Masses 1, 4, 5 and 10 with charges 3, 1, 3 and 3 in a 3D trap, at coupling 0.2

In the 3D continuum (ħ = 1), with no exchange symmetry imposed,
H = p₁²/2 + p₂²/8 + p₃²/10 + p₄²/20 + 3r₁²/2 + r₂²/2 + 3r₃²/2 + 3r₄²/2 + 0.6/r₁₂ + 1.8/r₁₃ + 1.8/r₁₄ + 0.6/r₂₃ + 0.6/r₂₄ + 1.8/r₃₄.
Bound the lowest energy E.

Final and intermediate bounds are rounded outwards (lower ones down, upper ones up), with their coefficients rounded in the safe direction. Gaps come from the printed bounds.

1. No repulsion. Dropping the positive repulsion leaves independent oscillators, so E ≥ (3/2)(√3 + 1/2 + √15/5 + √30/10) ≥ 5.331.

2. Tangents. By convexity in r², g/r ≥ 3g/(2d) − gr²/(2d³):
d = 1.6: 0.6/r₁₂ ≥ 0.5625 − 0.147r₁₂²/2
d = 1.5: 1.8/r₁₃ ≥ 1.8 − 0.534r₁₃²/2
d = 1.4: 1.8/r₁₄ ≥ 1.9285 − 0.656r₁₄²/2
d = 1.4: 0.6/r₂₃ ≥ 0.6428 − 0.219r₂₃²/2
d = 1.4: 0.6/r₂₄ ≥ 0.6428 − 0.219r₂₄²/2
d = 1.3: 1.8/r₃₄ ≥ 2.0769 − 0.820r₃₄²/2
The potential is then at least 7.6535 + Σ Kᵢⱼrᵢ·rⱼ/2, with K = [1.663, 0.147, 0.534, 0.656; 0.147, 0.415, 0.219, 0.219; 0.534, 0.219, 1.427, 0.82; 0.656, 0.219, 0.82, 1.305].

3. A sum of squares. For symmetric B and the mass matrix M, Σ ‖(∇ⱼ + (Br)ⱼ)ψ‖²/(2mⱼ) ≥ 0 says that the kinetic energy plus r·BM⁻¹Br/2 is at least (3/2)Σ Bᵢᵢ/mᵢ. B = [1.27, 0.08, 0.28, 0.38; 0.08, 1.24, 0.22, 0.24; 0.28, 0.22, 2.5, 0.86; 0.38, 0.24, 0.86, 3.15] leaves
K − BM⁻¹B = [0.01838, −0.00084, 0.00132, 0.00074; −0.00084, 0.00876, −0.00224, 0.00076; 0.00132, −0.00224, 0.01254, −0.0005; 0.00074, 0.00076, −0.0005, 0.00603],
which is diagonally dominant, hence nonnegative. Dropping it, E ≥ 7.6535 + (3/2)(1.27 + 1.24/4 + 2.5/5 + 3.15/10) = 11.246.

4. A Gaussian trial state. In exp(−r·Cr/20), ⟨pᵢ²⟩ = 0.15Cᵢᵢ, and each Cartesian component has the covariance 5C⁻¹. A component of rᵢⱼ has the variance σ² = 5(C⁻¹ᵢᵢ + C⁻¹ⱼⱼ − 2C⁻¹ᵢⱼ), and ⟨1/rᵢⱼ⟩ = √(2/π)/σ. Take C = [12, 1, 4, 4; 1, 11, 2, 3; 4, 2, 22, 10; 4, 3, 10, 28], whose leading minors are 12, 131, 2674, 60628, with C⁻¹ = [5486, −228, −754, −490; −228, 5712, −256, −488; −754, −256, 3408, −1082; −490, −488, −1082, 2674]/60628.
Kinetic energy: 0.075(12 + 11/4 + 22/5 + 28/10) ≤ 1.6463
Trap: (15/2)(3·5486 + 5712 + 3·3408 + 3·2674)/60628 ≤ 4.9997
Repulsion: √(24251.2/π)·(0.6/√11654 + 1.8/√10402 + 1.8/√9140 + 0.6/√9632 + 0.6/√9362 + 1.8/√8246) ≤ 6.5167
So E ≤ 1.6463 + 4.9997 + 6.5167 ≤ 13.163.

Result: 11.246 ≤ E ≤ 13.163. The gap is 24.5% of the trial energy's rise above step 1, 7.832.

Second case. With no exchange symmetry imposed,
H = p₁²/2 + p₂²/8 + p₃²/10 + p₄²/20 + 3r₁²/2 + r₂²/2 + 3r₃²/2 + 3r₄²/2 + 1.5/r₁₂ + 4.5/r₁₃ + 4.5/r₁₄ + 1.5/r₂₃ + 1.5/r₂₄ + 4.5/r₃₄.

1. No repulsion. Dropping the positive repulsion leaves independent oscillators, so E ≥ (3/2)(√3 + 1/2 + √15/5 + √30/10) ≥ 5.33.

2. Tangents. By convexity in r², g/r ≥ 3g/(2d) − gr²/(2d³):
d = 2: 1.5/r₁₂ ≥ 1.125 − 0.188r₁₂²/2
d = 1.8: 4.5/r₁₃ ≥ 3.75 − 0.772r₁₃²/2
d = 1.8: 4.5/r₁₄ ≥ 3.75 − 0.772r₁₄²/2
d = 2: 1.5/r₂₃ ≥ 1.125 − 0.188r₂₃²/2
d = 1.8: 1.5/r₂₄ ≥ 1.25 − 0.258r₂₄²/2
d = 1.7: 4.5/r₃₄ ≥ 3.970 − 0.916r₃₄²/2
The potential is then at least 14.97 + Σ Kᵢⱼrᵢ·rⱼ/2, with K = [1.268, 0.188, 0.772, 0.772; 0.188, 0.366, 0.188, 0.258; 0.772, 0.188, 1.124, 0.916; 0.772, 0.258, 0.916, 1.054].

3. A sum of squares. B = [1.08, 0.12, 0.49, 0.5; 0.12, 1.13, 0.14, 0.33; 0.49, 0.14, 1.94, 1.07; 0.5, 0.33, 1.07, 2.3] leaves
K − BM⁻¹B = [0.02498, −0.00572, −0.00502, 0.00224; −0.00572, 0.017565, 0.00002, −0.001085; −0.00502, 0.00002, 0.01179, −0.00181; 0.00224, −0.001085, −0.00181, 0.018795],
which is diagonally dominant, hence nonnegative. Dropping it, E ≥ 14.97 + (3/2)(1.08 + 1.13/4 + 1.94/5 + 2.3/10) ≥ 17.94.

4. A Gaussian trial state. Take C = [10, 1, 6, 6; 1, 9, 2, 5; 6, 2, 17, 10; 6, 5, 10, 20], whose leading minors are 10, 89, 1173, 13786, with C⁻¹ = [1855, 90, −460, −349; 90, 1788, 52, −500; −460, 52, 1266, −508; −349, −500, −508, 1173]/13786.
Kinetic energy: 0.075(10 + 9/4 + 17/5 + 20/10) ≤ 1.324
Trap: (15/2)(3·1855 + 1788 + 3·1266 + 3·1173)/13786 ≤ 7.981
Repulsion: √(5514.4/π)·(1.5/√3463 + 4.5/√4041 + 4.5/√3726 + 1.5/√2950 + 1.5/√3961 + 4.5/√3455) ≤ 12.486
So E ≤ 1.324 + 7.981 + 12.486 ≤ 21.80.

Result: 17.94 ≤ E ≤ 21.80. The gap is 23.4% of the trial energy's rise above step 1, 16.47.

Third case. With no exchange symmetry imposed,
H = p₁²/2 + p₂²/8 + p₃²/10 + p₄²/20 + 3r₁²/2 + r₂²/2 + 3r₃²/2 + 3r₄²/2 + 3/r₁₂ + 9/r₁₃ + 9/r₁₄ + 3/r₂₃ + 3/r₂₄ + 9/r₃₄.

1. No repulsion. As in the last case.

2. Tangents. By convexity in r², g/r ≥ 3g/(2d) − gr²/(2d³):
d = 2.3: 3/r₁₂ ≥ 1.956 − 0.247r₁₂²/2
d = 2.21: 9/r₁₃ ≥ 6.108 − 0.834r₁₃²/2
d = 2.2: 9/r₁₄ ≥ 6.136 − 0.846r₁₄²/2
d = 2.2: 3/r₂₃ ≥ 2.045 − 0.282r₂₃²/2
d = 2.2: 3/r₂₄ ≥ 2.045 − 0.282r₂₄²/2
d = 2.2: 9/r₃₄ ≥ 6.136 − 0.846r₃₄²/2
The potential is then at least 24.426 + Σ Kᵢⱼrᵢ·rⱼ/2, with K = [1.073, 0.247, 0.834, 0.846; 0.247, 0.189, 0.282, 0.282; 0.834, 0.282, 1.038, 0.846; 0.846, 0.282, 0.846, 1.026].

3. A sum of squares. B = [0.97, 0.17, 0.58, 0.62; 0.17, 0.7, 0.3, 0.33; 0.58, 0.3, 1.73, 0.82; 0.62, 0.33, 0.82, 2.18] leaves
K − BM⁻¹B = [0.019155, −0.00291, 0.00713, 0.000295; −0.00291, 0.00871, 0.00004, −0.00229; 0.00713, 0.00004, 0.01328, −0.00083; 0.000295, −0.00229, −0.00083, 0.004655],
which is diagonally dominant, hence nonnegative. Dropping it, E ≥ 24.426 + (3/2)(0.97 + 0.7/4 + 1.73/5 + 2.18/10) ≥ 26.98.

4. A Gaussian trial state. Take C = [9, 3, 6, 7; 3, 5, 2, 2; 6, 2, 17, 9; 7, 2, 9, 18], whose leading minors are 9, 36, 468, 5187, with C⁻¹ = [1057, −455, −175, −273; −455, 1300, −13, 39; −175, −13, 451, −156; −273, 39, −156, 468]/5187.
Kinetic energy: 0.075(9 + 5/4 + 17/5 + 18/10) ≤ 1.159
Trap: (15/2)(3·1057 + 1300 + 3·451 + 3·468)/5187 ≤ 10.452
Repulsion: √(2074.8/π)·(3/√3267 + 9/√1858 + 9/√2071 + 3/√1777 + 3/√1690 + 9/√1231) ≤ 22.094
So E ≤ 1.159 + 10.452 + 22.094 ≤ 33.71.

Result: 26.98 ≤ E ≤ 33.71. The gap is 23.7% of the trial energy's rise above step 1, 28.38.